Coupled CH₃ tops in 1-bromo-2-methylpropane

In 1-bromo-2-methylpropane (SMILES CC(C)CBr), with the dihedral Br–C–C–H near 55°, top 1 is a CH₃ on C and top 2 a CH₃ on C, with top 2 nearer to the Br atom. Let φᵢ be top i's angle from the potential's minimum, right-handed about the bond that points out to it. With pᵢ = −i∂/∂φᵢ, yᵢ = 1 − cos 3φᵢ and sᵢ = sin 3φᵢ, the model on the torus is, in cm⁻¹,

H = 5.48p₁² + 5.32p₂² − 0.01p₁p₂ + 582y₁ + 563y₂ + 63y₁y₂ − 92s₁s₂.

The potential was fitted to MP2/def2-TZVP energies of relaxed structures (rms error 6 cm⁻¹), and the kinetic terms come from the moments of inertia; the rounded numbers define H. Each pᵢ is conserved modulo 3. Let E(σ₁,σ₂) be the lowest level with pᵢ ≡ σᵢ, and bound E(0,0), E(1,0), E(0,1), E(1,1) and E(1,−1) well enough to order them. All claims are about this model, not about experiment.

Bounds, including derived ones and the separated tops' levels, are rounded outwards (lower ones down, upper ones up), unless marked ≈. The percentage comes from the printed numbers.

First separate the tops, using −0.01p₁p₂ ≥ −0.005(p₁² + p₂²), 63y₁y₂ ≥ 0 and −92s₁s₂ ≥ −46(s₁² + s₂²). Then H ≥ h₁ + h₂, with h₁ = 5.475p₁² + 582y₁ − 46s₁² and h₂ = 5.315p₂² + 563y₂ − 46s₂². Plane waves with a bounded tail give their two lowest levels from below: h₁ has 108.29 and 321.151 for σ = 0, and 108.29 and 321.151 for σ = ±1; h₂ has 104.658 and 310.472 for σ = 0, and 104.658 and 310.472 for σ = ±1. The sum of the two tops' lowest levels bounds a sector's lowest level. The smaller sum with one top excited, β, bounds its next level.

In every sector the separable bound is 212.948, and β = 418.762.

Against the upper bound E(0,0) ≤ 229.752408 found below, this is 16.8 too low (7.3% of E(0,0), in 400 ms), whereas the product state closest to the last Ritz vector below gives E(0,0) ≤ 230.32, 0.57 higher. Switching on one coupling at a time (uncertified), −0.01p₁p₂ moves the level by −2.4×10⁻⁵ and leaves a slack of 0.10; 63y₁y₂ moves the level by 0.66 and leaves a slack of 0.67; −92s₁s₂ moves the level by −0.58 and leaves a slack of 16.

In waves with pᵢ = σᵢ + 3kᵢ, the diagonal is the kinetic energy plus 1208, and the elements for a step in (p₁, p₂) are −322.5 for ±(3, 0), −313 for ±(0, 3), 38.75 for ±(3, 3) and −7.25 for ±(3, −3). Keep |kᵢ| ≤ M. The Ritz vector's mean and variance, evaluated exactly, go into Temple's inequality with β. In the table it first beats the separable bound at M = 3, where it is 231.77 − 2209.5/(418.762 − 231.77) ≈ 220.0 for E(0,0). Differences between sectors are taken before the levels' bounds are rounded.

M | E(0,0) | E(1,0) − E(0,0) | E(0,1) − E(0,0) | E(1,1) − E(1,−1) | time
1 | [−2251, 388] | [−3067, 2643] | [−3052, 2642] | [−3647, 3651] | 10 ms
2 | [151, 253] | [−105, 104] | [−105, 104] | [−113, 113] | 20 ms
3 | [219, 232] | [−14, 13] | [−13, 13] | [−15, 15] | 30 ms
4 | [229.09, 229.85] | [−1.0, 0.8] | [−1.0, 0.8] | [−1.2, 1.2] | 60 ms
5 | [229.730, 229.755] | [−0.034, 0.026] | [−0.033, 0.026] | [−0.045, 0.045] | 90 ms
6 | [229.75200, 229.75244] | [−0.0007, 0.0005] | [−0.0007, 0.0005] | [−0.0010, 0.0010] | 100 ms
7 | [229.752403, 229.752409] | [0, 1.3×10⁻⁵] | [0, 1.3×10⁻⁵] | [−1.2×10⁻⁵, 1.2×10⁻⁵] | 200 ms
8 | [229.752407, 229.752408] | [8.088×10⁻⁶, 8.180×10⁻⁶] | [8.094×10⁻⁶, 8.183×10⁻⁶] | [−9×10⁻⁸, 9×10⁻⁸] | 200 ms
9 | [229.752407, 229.752408] | [8.1471×10⁻⁶, 8.1476×10⁻⁶] | [8.1507×10⁻⁶, 8.1512×10⁻⁶] | [−4.4×10⁻¹⁰, 4.4×10⁻¹⁰] | 300 ms
10 | [229.752407, 229.752408] | [8.1473×10⁻⁶, 8.1475×10⁻⁶] | [8.1509×10⁻⁶, 8.1510×10⁻⁶] | [−1.7×10⁻¹², 1.3×10⁻¹²] | 400 ms
11 | [229.752407, 229.752408] | [8.1474×10⁻⁶, 8.1475×10⁻⁶] | [8.1509×10⁻⁶, 8.1510×10⁻⁶] | [−1.904×10⁻¹³, −1.836×10⁻¹³] | 500 ms
12 | [229.752407, 229.752408] | [8.1474×10⁻⁶, 8.1475×10⁻⁶] | [8.1509×10⁻⁶, 8.1510×10⁻⁶] | [−1.8703×10⁻¹³, −1.8701×10⁻¹³] | 700 ms

The sign of E(1,0) − E(0,0) is fixed at M = 8, the sign of E(0,1) − E(0,0) is fixed at M = 8 and the sign of E(1,1) − E(1,−1) is fixed at M = 11. The last row's bounds also put E(0,1) − E(1,0) in [3.5744×10⁻⁹, 3.5745×10⁻⁹] and E(1,1) − E(0,1) in [8.1474×10⁻⁶, 8.1475×10⁻⁶], so the order in 1-bromo-2-methylpropane is E(0,0) < E(1,0) < E(0,1) < E(1,1) < E(1,−1). The splitting E(1,0) − E(0,0) is 244.25 to 244.26 kHz. For independent tops the splittings would add; here the mean of E(1,±1) departs from that by an amount in [6.26×10⁻¹³, 6.27×10⁻¹³]. Alone, and uncertified, −0.01p₁p₂ would make E(1,1) − E(1,−1) equal to −1.9×10⁻¹⁴, and −92s₁s₂ to 2.0×10⁻¹⁴.

Gaps and ratios use the printed bounds unless stated. Intermediate decimals and uncertified values are each rounded from full precision. The conclusions use the row M = 12.